Density-matrix bounds for chlorine trifluoride (ClF₃) as its Cl–F2 and Cl–F3 bonds stretch, (4e, 4o)

The model geometry is planar C2v, with these bond lengths in Å: Cl–F1 1.63; Cl–F2, Cl–F3 1.72. Angle: F1–Cl–F2 87°. From there Cl–F2 and Cl–F3 are set to r = 1.5, 1.72, 2.1, 2.5, 2.9, 3.4 and 4.3 Å, the pieces moving rigidly. At each point H is the Coulomb Hamiltonian of 4 electrons in the 4 natural orbitals of a ¹A₁ CASSCF/cc-pVDZ solution, with 20 inner orbitals (9 a₁, 1 a₂, 4 b₁, 6 b₂) kept full. This finite model is defined by its integrals in double precision, and its lower bounds say nothing about the continuum.

Orbitals at 1.72 Å (C2v labels; main atomic weights):
1 (a₁): σ(Cl–F1); F1 2p 47%, Cl 3p 38%
2 (a₁): mixed; F2/F3 2p 71%, F1 2p 17%
3 (b₂): σ*(Cl–F2, Cl–F3); Cl 3p 53%, F2/F3 2p 39%
4 (a₁): σ*(Cl–F1); Cl 3p 46%, F1 2p 34%

E(r) is H's lowest singlet eigenvalue, in millihartree (mEh) from −757.502 hartree. The correlation energy will mean its depth below the restricted Hartree–Fock solution of H that is reached from Φ, the closed-shell determinant of these orbitals with most weight in that state. How do the lower bounds hold up along this path, and do MP2 or coupled cluster fall below them?

Energy bounds are rounded outwards (lower ones down, upper ones up), and MP2, CCSD and CCSD(T) energies towards E. The bounds' gaps, and the percentages that follow, come from the printed numbers, and are rounded up where marked ≤.

⟨H⟩ is linear in the one- and two-electron density matrices (the moments), so its minimum under conditions that every state obeys is a lower bound, here certified in interval arithmetic. The minimizing moments are called the optimum. With annihilators a, occupations n = a†a and their total N, ⟨B†B⟩ ≥ 0 for any linear combination B of monomials aa (D), a†a† (Q) or a†a (G). For aaa (T1) or a†aa (T2), the three-electron terms cancel in ⟨B†B + BB†⟩ ≥ 0. The moments are spin-invariant, and obey the sum rules ⟨X(N − 4)⟩ = ⟨XS_z⟩ = 0 for X = 1 or a†a.

Full CI gives the trial state Ψ (¹A₁), which is numerically exact, so the gaps below are the lower bounds' own slack.
r | natural occupations | weight of Φ | correlation energy | E ≤
1.5 Å | 1.98 1.95 0.05 0.02 | 0.97 | 50.1 | −3.687
1.72 Å | 1.94 1.93 0.07 0.06 | 0.94 | 70.5 | −70.535
2.1 Å | 1.94 1.42 0.58 0.06 | 0.69 | 246 | −75.139
2.5 Å | 1.94 1.09 0.91 0.06 | 0.53 | 409 | −108.715
2.9 Å | 1.94 1.02 0.98 0.06 | 0.50 | 452 | −119.589
3.4 Å | 1.94 1.00 1.00 0.06 | 0.49 | 469 | −122.019
4.3 Å | 1.94 1.00 1.00 0.06 | 0.49 | 479 | −122.072

Lower bounds, with each gap as a share of the correlation energy:
r | DQ | DQG | DQG+T1 | DQG+T1+T2
1.5 Å | −14.46 (22%) | −3.802 (0.23%) | −3.706 (0.038%) | −3.688 (≤ 0.0020%)
1.72 Å | −88.93 (26%) | −70.798 (0.37%) | −70.631 (0.14%) | −70.536 (≤ 0.0015%)
2.1 Å | −89.08 (5.7%) | −75.469 (0.13%) | −75.415 (0.11%) | −75.140 (≤ 0.00041%)
2.5 Å | −116.67 (1.9%) | −108.807 (0.022%) | −108.793 (0.019%) | −108.716 (≤ 0.00025%)
2.9 Å | −125.58 (1.3%) | −119.616 (0.0060%) | −119.608 (0.0042%) | −119.590 (≤ 0.00023%)
3.4 Å | −126.84 (1.0%) | −122.025 (0.0013%) | −122.021 (≤ 0.00043%) | −122.020 (≤ 0.00022%)
4.3 Å | −125.75 (0.77%) | −122.073 (≤ 0.00021%) | −122.073 (≤ 0.00021%) | −122.073 (≤ 0.00021%)
mean seconds | 0.03 | 0.06 | 0.08 | 0.2

Next is the DQG optimum, uncertified. An eigenvalue is the least value of a condition's mean square over B with coefficients of norm 1 (– if above −10⁻⁵). Points where its gap is at most 0.002 mEh are left out.
r | DQG gap | largest difference from Ψ's occupations | T1 eigenvalue | T2 eigenvalue | gap closed by T1
1.5 Å | 0.115 | 0.0002 | −0.00027 | −0.00051 | 83%
1.72 Å | 0.263 | 0.0006 | −0.00040 | −0.00080 | 63%
2.1 Å | 0.330 | 0.0011 | −0.00033 | −0.0050 | 16%
2.5 Å | 0.092 | 0.0003 | −0.00012 | −0.010 | 15%
2.9 Å | 0.027 | 0.0001 | −0.00035 | −0.011 | 30%
3.4 Å | 0.006 | < 0.0001 | −0.00078 | −0.012 | 67%

At 1.72 Å, Ψ has the leading weights |2200⟩ 0.939, |2020⟩ 0.022, |0202⟩ 0.018 (digits are occupations of that point's natural orbitals, in order). The DQG optimum violates T2, for example on orbitals 1 [σ(Cl–F1)], 2 [mixed] and 4 [σ*(Cl–F1)]. Take B₁ = a†₁↓a₄↓a₂↑ and B₂ = a†₂↓a₄↓a₂↑ (braces are anticommutators).
rounded mean of | Ψ | DQG
{B₁†, B₁} = (1−n₁↓)n₂↑n₄↓ + n₁↓(1−n₂↑)(1−n₄↓) = n₁↓ − n₁↓n₂↑ − n₁↓n₄↓ + n₂↑n₄↓ | 0.04040 | 0.04196
{B₂†, B₂} = n₂↑(1−n₂↓)n₄↓ + (1−n₂↑)n₂↓(1−n₄↓) | 0.00880 | 0.00814
{B₁†, B₂} = −[n₂↑n₄↓ − (1−n₂↑)(1−n₄↓)]a†₂↓a₁↓ = (1 − n₂↑ − n₄↓)a†₂↓a₁↓ | 0.01878 | 0.01877
In the last column the cross term's size exceeds the Cauchy–Schwarz limit √(0.04196×0.00814) = 0.01848. For B = 2B₁ − 5B₂, ⟨B†B + BB†⟩ = 4×0.04196 + 25×0.00814 − 20×0.01877 = −0.00406, against 0.00600 in Ψ. Alone, this 2×2 block gives E ≥ −70.781, closing 6.5% of the gap.

That optimum also violates T1, for example on orbitals 1 [σ(Cl–F1)], 2 [mixed] and 4 [σ*(Cl–F1)]. Take B₁ = a₄↑a₂↓a₁↑ and B₂ = a₄↑a₁↓a₁↑.
rounded mean of | Ψ | DQG
{B₁†, B₁} = n₁↑n₂↓n₄↑ + (1−n₁↑)(1−n₂↓)(1−n₄↑) = 1 − n₁↑ − n₂↓ − n₄↑ + n₁↑n₂↓ + n₁↑n₄↑ + n₂↓n₄↑ | 0.00879 | 0.00824
{B₂†, B₂} = n₁↑n₁↓n₄↑ + (1−n₁↑)(1−n₁↓)(1−n₄↑) | 0.00257 | 0.00327
{B₁†, B₂} = [n₁↑n₄↑ − (1−n₁↑)(1−n₄↑)]a†₂↓a₁↓ = −(1 − n₁↑ − n₄↑)a†₂↓a₁↓ | −0.00471 | −0.00534
In the last column the cross term's size exceeds the Cauchy–Schwarz limit √(0.00824×0.00327) = 0.00519. For B = 2B₁ + 3B₂, ⟨B†B + BB†⟩ = 4×0.00824 + 9×0.00327 − 12×0.00534 = −0.00169, against 0.00177 in Ψ. Alone, this 2×2 block gives E ≥ −70.790, closing 3.0% of the gap.

At 2.1 Å, where the DQG gap is largest in mEh, Ψ has the leading weights |2200⟩ 0.690, |2020⟩ 0.279, |0202⟩ 0.022. The DQG optimum violates T2, for example on orbitals 1 [σ(Cl–F1)], 2 [nonbonding] and 3 [σ*(Cl–F2, Cl–F3)]. Take B₁ = a†₃↓a₂↓a₂↑, B₂ = n₁↑a₃↑ and B₃ = n₃↓a₃↑, with {B₁†, B₂} = 0.
rounded mean of | Ψ | DQG
{B₁†, B₁} = n₂↑n₂↓(1−n₃↓) + (1−n₂↑)(1−n₂↓)n₃↓ = n₃↓ + n₂↑n₂↓ − n₂↑n₃↓ − n₂↓n₃↓ | 0.9999 | 1.0000
{B₂†, B₂} = n₁↑n₃↑ + n₁↑(1−n₃↑) | 0.9693 | 0.9689
{B₃†, B₃} = n₃↑n₃↓ + (1−n₃↑)n₃↓ | 0.2879 | 0.2884
{B₁†, B₃} = a†₂↑a†₂↓a₃↓a†₃↓a₃↓a₃↑ = a†₂↑a†₂↓a₃↓a₃↑ | −0.4527 | −0.4529
{B₂†, B₃} = n₁↑n₃↑n₃↓ + n₁↑(1−n₃↑)n₃↓ = n₁↑n₃↓ | 0.2792 | 0.2882
For B = 3B₁ − 2B₂ + 7B₃, the last column gives ⟨B†B + BB†⟩ = 9×1.0000 + 4×0.9689 + 49×0.2884 − 42×0.4529 − 28×0.2882 = −0.0842, against 0.1524 in Ψ. Alone, this 3×3 block gives E ≥ −75.396, closing 22% of the gap.

That optimum also violates T1, for example on orbitals 1 [σ(Cl–F1)], 2 [nonbonding], 3 [σ*(Cl–F2, Cl–F3)] and 4 [σ*(Cl–F1)]. Take B₁ = a₄↓a₃↑a₁↑ and B₂ = a₃↑a₂↓a₂↑.
rounded mean of | Ψ | DQG
{B₁†, B₁} = n₁↑n₃↑n₄↓ + (1−n₁↑)(1−n₃↑)(1−n₄↓) = 1 − n₁↑ − n₃↑ − n₄↓ + n₁↑n₃↑ + n₁↑n₄↓ + n₃↑n₄↓ | 0.00003 | 0.00010
{B₂†, B₂} = n₂↑n₂↓n₃↑ + (1−n₂↑)(1−n₂↓)(1−n₃↑) | 0.00000 | 0.00000
{B₁†, B₂} = −[n₃↑ + (1−n₃↑)]a†₁↑a†₄↓a₂↓a₂↑ = −a†₁↑a†₄↓a₂↓a₂↑ | 0.00000 | 0.00014
In the last column B₂ has a mean square of about zero, which by Cauchy–Schwarz leaves no room for such a cross term. For B = B₁ − B₂, ⟨B†B + BB†⟩ = 0.00010 + 0.00000 − 2×0.00014 = −0.00018, against 0.00003 in Ψ. Alone, this 2×2 block gives E ≥ −75.467, closing 0.6% of the gap.

MP2, CCSD (iterated from the CISD amplitudes) and CCSD(T) are floating-point values for the same H, on the restricted Hartree–Fock solution that Φ relaxes to. A value below a lower bound is marked with the first rung that shows it. A ? means that the printed bounds do not decide. Unmarked values lie above E.
r | HOMO–LUMO gap (hartree) | MP2 | CCSD | CCSD(T)
1.5 Å | 0.89 | 13.9 | −3.652 | −3.688 ?
1.72 Å | 0.74 | −44.5 | −70.433 | −70.561 < DQG+T1+T2
2.1 Å | 0.32 | −21.1 | −75.127 | −75.54 < DQG
2.5 Å | 0.15 | −273.9 < DQ | −108.794 < DQG+T1 | −108.855 < DQG
2.9 Å | 0.10 | −567.4 < DQ | −119.620 < DQG | −119.623 < DQG
3.4 Å | 0.08 | −849.3 < DQ | −122.026 < DQG | −122.025 < DQG+T1
4.3 Å | 0.06 | −1247.4 < DQ | −122.072 ? | −122.072 ?
CCSD(T) is below this H's exact energy at 1.72 Å, 2.1 Å, 2.5 Å, 2.9 Å and 3.4 Å, at 2.1 Å by at least −75.140 − (−75.54) = 0.4 mEh (0.16% of the correlation energy). MP2 is below this H's exact energy at 2.5 Å, 2.9 Å, 3.4 Å and 4.3 Å, at 4.3 Å by at least −122.073 − (−1247.4) = 1125.327 mEh (235% of the correlation energy). CCSD is below this H's exact energy at 2.5 Å, 2.9 Å and 3.4 Å, at 2.5 Å by at least −108.716 − (−108.794) = 0.078 mEh (0.019% of the correlation energy).

One point's lower bound and another's upper bound enclose E(1.72 Å) − E(4.3 Å), which the trial energies put at 51.537.
conditions | at least | at most | width over that
DQG | −70.798 − (−122.072) = 51.274 | −70.535 − (−122.073) = 51.538 | 0.51%
DQG+T1 | −70.631 − (−122.072) = 51.441 | −70.535 − (−122.073) = 51.538 | 0.19%
DQG+T1+T2 | −70.536 − (−122.072) = 51.536 | −70.535 − (−122.073) = 51.538 | 0.0039%
DQG proves that 4.3 Å is the lowest of these points in this orbital space, whereas DQ cannot rule out 2.9 Å or 3.4 Å. That order need not hold for the real molecule.